A Landau-level droplet of five bosons at L = 5 with Coulomb repulsion: bounds from pair numbers

Five bosons in the plane are restricted to one Landau level, with orbitals of angular momentum 0, 1, 2, … and total angular momentum L = 5, which leaves 7 states. A pair of relative angular momentum m (even) has the energy V_m = (2m − 1)!!/(2m)!!, which is 1/r in the lowest level, scaled. Bound the least interaction energy E.

After allowing for any numerical error, bounds are rounded outwards (lower ones down, upper ones up).

The energy is Σ V_m n_m, where n_m ≥ 0 is the mean number of pairs with that m, so conditions on the n_m bound it from below. The m of the 10 pairs sum to 5/2 times the part of L that isn't in the centre of mass, so Σ m n_m ≤ 5·5/2 = 12.5, a mean m ≤ 5/4. The optimum, on the convex hull of V_m, is n₀ = 3.75 and n₂ = 6.25, with V₀ = 1 and V₂ = 3/8, so E ≥ 3.75·1 + 6.25·(3/8) → 6.093.

The guiding-centre structure factor at wave number √x is a mean square. Averaged over directions, that says S(x) = 2.5 exp(x/2) + Σ n_m L_m(x) ≥ 0, with Laguerre's L_m. That optimum satisfies this at all 19 points tried, so nothing is gained.

From above, the best single configuration, in the orbitals 1⁵ (exponents are occupations), has n₀, n₂, n₄ ≈ 5.00, 5.00, 0 and, from all its unrounded n_m, E ≤ 6.875. Diagonalization gives 3.75, 6.25, 0 and E ≤ 6.094. So the pair bound is already sharp, to within 10⁻⁶ before rounding.

For L = 2 to 7, the best of these methods, rerun at each L, put E in [8.437, 8.438], [7.656, 7.657], [6.875, 6.876], [6.093, 6.094], [5.312, 6.018], [4.766, 5.739]. So it falls strictly on reaching L = 3, 4, 5 and 6, where the lowest state can't be a centre-of-mass excitation.